Band minimum with Raman-type spin–orbit coupling, in a centred rectangular lattice with plane group cm

A spin-½ particle in the infinite plane has H = p² + 0.5 p₁σy + 0.1 σz + V, where p₁ and p₂ are the components of −i∇ along ∇x and across it (on the side of ∇y), and

V = 1.5 C₁ + 0.8 C₂
C₁ = cos x sin y
C₂ = sin 2y

The coordinates are the phases bᵢ·r of the conventional cell's reciprocal basis, so ∇² = ∂x² + 2∂y², with energies in units of ħ²b₁²/2m. Reciprocal vectors G = (h, j) have integer entries with h + j even, and |G|² = h² + 2j². Bound its least energy E₁ over all Bloch vectors. Γ is the point k = 0.

Bounds are rounded outwards (lower ones down, upper ones up), and squared distances are rounded up. Percentages come from the printed numbers.

Term by term V ≥ −(1.5×1 + 0.8×1) = −2.3, and subdividing the cell proves V ≥ v = −2. First bound E₀, the least energy of p² + V, whose eigenfunction is positive and so fully symmetric.

function | t = p² | mean square
f₁ = 1 | 0 | 1
f₂ = cos x cos y | 3 | 1/4
f₃ = cos x sin y | 3 | 1/4
f₄ = cos 2x | 4 | 1/2
f₅ = cos 2y | 8 | 1/2
f₆ = sin 2y | 8 | 1/2
f₇ = cos 2x cos 2y | 12 | 1/4
f₈ = cos x cos 3y | 19 | 1/4

C₁f₁ = f₃
C₂f₁ = f₆
Vf₁ = 1.5 f₃ + 0.8 f₆
C₁f₃ = (1/4) f₁ + (1/4) f₄ − (1/4) f₅ − (1/4) f₇
C₂f₃ = (1/2) f₂ − (1/2) f₈
Vf₃ = 0.375 f₁ + 0.4 f₂ + 0.375 f₄ − 0.375 f₅ − 0.375 f₇ − 0.4 f₈

Orthogonal to f₁ and f₃, p² + V ≥ t + v ≥ 3 − 2 = 1. So E = −0.244 is a lower bound if the Schur complement of p² + V − E on f₁ and f₃ is nonnegative. Each other function lowers that by at most the product of its couplings over t + v − E, which leaves [[a, b], [b, c]], with
a = 0.244 − 0.32/6.244 ≥ 0.1927
c = 0.811 − 0.04/1.244 − 0.0703125/2.244 − 0.0703125/6.244 − (9/256)/10.244 − 0.04/17.244 ≥ 0.7304
b = 0.375
As a > 0 and ac ≥ b², E₀ ≥ −0.244. From above, f₁ + u f₃ has energy (0.75 u + 0.75 u²)/(1 + 0.25 u²), and u = −0.47 gives E₀ ≤ −0.177. More functions give −0.2263 ≤ E₀ ≤ −0.2262.

Without V the least energy is min [p² − √(0.25 p² + 0.01)] = −0.1025, so E₁ ≥ −2.103. Multiplying the minimizing spinor plane wave by that eigenfunction gives E₁ ≤ E₀ − 0.1025 ≤ −0.328. Completing squares, H = (p₁ + 0.25σy)² + p₂² − 0.0625 + 0.1σz + V. A gauge field, even a matrix one, can't bring the kinetic energy below that of the spinor's modulus, so this diamagnetic inequality gives E₁ ≥ E₀ − 0.0625 − 0.1 ≥ −0.389. Or give a share s of p² to the spin terms and the rest to V, and add the two parts' least energies. These rows include the best of s = 0.1, 0.2, …, 0.9:

s | spin part ≥ | lattice part ≥ | E₁ ≥
0.1 | −0.629 | −0.251 | −0.880
0.3 | −0.221 | −0.321 | −0.542
0.5 | −0.145 | −0.439 | −0.584

V's symmetries, with the spin turned to match and time reversed for each reflection, leave 1/2 of the zone, a polygon with corners (1, 0), (−1, 0), (1, 1/4), (0, 3/4) and (−1, 1/4). Keep 86 spinor waves, and use H ≥ p² − 0.5 |p| − 2.1 on the rest, with |p| ≥ |G| − max |k|, in a Schur complement at energy 1.2, to get a lower matrix. Cut the domain into cells, and let μ be the lower matrix's least eigenvalue at k, which is at most the lowest band there. For any point c, μ − |k − c|² is concave in k, so its least value at the corners bounds the whole cell. With rounded entries, eight triangles give E₁ ≥ −0.402:

corners | μ there | c | squared distance to c | least difference
(0, 0), (−1, 0), (−1/2, 1/16) | −0.332, 0.149, −0.248 | (−0.26, 0) | 0.068, 0.548, 0.066 | −0.400
(0, 0), (−1/2, 1/16), (0, 1/8) | −0.332, −0.248, −0.307 | (−0.17, 0.02) | 0.030, 0.113, 0.051 | −0.362
(0, 1/8), (−1, 0), (−1, 1/4) | −0.307, 0.149, 0.164 | (−0.28, 0.11) | 0.079, 0.543, 0.558 | −0.394
(0, 1/8), (0, 3/4), (−1, 1/4) | −0.307, 0.164, 0.164 | (−0.25, 0.25) | 0.094, 0.563, 0.563 | −0.401
(1/2, 3/8), (0, 3/4), (0, 1/8) | −0.054, 0.164, −0.307 | (0, 0.25) | 0.282, 0.500, 0.032 | −0.339
(1, 0), (0, 0), (0, 1/8) | 0.149, −0.332, −0.307 | (0.26, 0.01) | 0.548, 0.068, 0.095 | −0.402
(1, 0), (1/2, 3/8), (0, 1/8) | 0.149, −0.054, −0.307 | (0.28, 0.09) | 0.535, 0.211, 0.081 | −0.388
(1, 0), (1, 1/4), (0, 3/4) | 0.149, 0.164, 0.164 | (0.5, 0.37) | 0.524, 0.279, 0.539 | −0.375

Ritz's value at (−1/8, 0), found by the bisection below, gives E₁ ≤ −0.332593. The slack is the distance to the best upper bound, as a share of E₀ − E₁ ≈ 0.106. Now bisect the worst cell repeatedly, each half keeping its parent's bound if that is better. Here the corner values and distances aren't rounded.

method | E₁ ≥ | slack | time
diamagnetic | −0.389 | 53% | –
sharing, s = 0.3 | −0.542 | 198% | –
three triangles | −0.875 | 512% | 21 ms
eight triangles | −0.400 | 64% | 79 ms
30 triangles | −0.345 | 12% | 0.4 s
120 triangles | −0.332629 | 0.034% | 1.5 s

So −0.332629 ≤ E₁ ≤ −0.332593. At Γ the band is at least −0.33165, so the minimum isn't there. The spin terms gain between 1.03 and 1.04 times what they do without V. At other couplings:

spin–orbit terms times | E₀ − E₁ | without V | a near-best k
0.5 | [0.101, 0.102] | 0.100 | (0, 0)
1 | [0.106, 0.107] | 0.103 | (−0.13, 0)
1.5 | [0.160, 0.161] | 0.158 | (0.34, 0)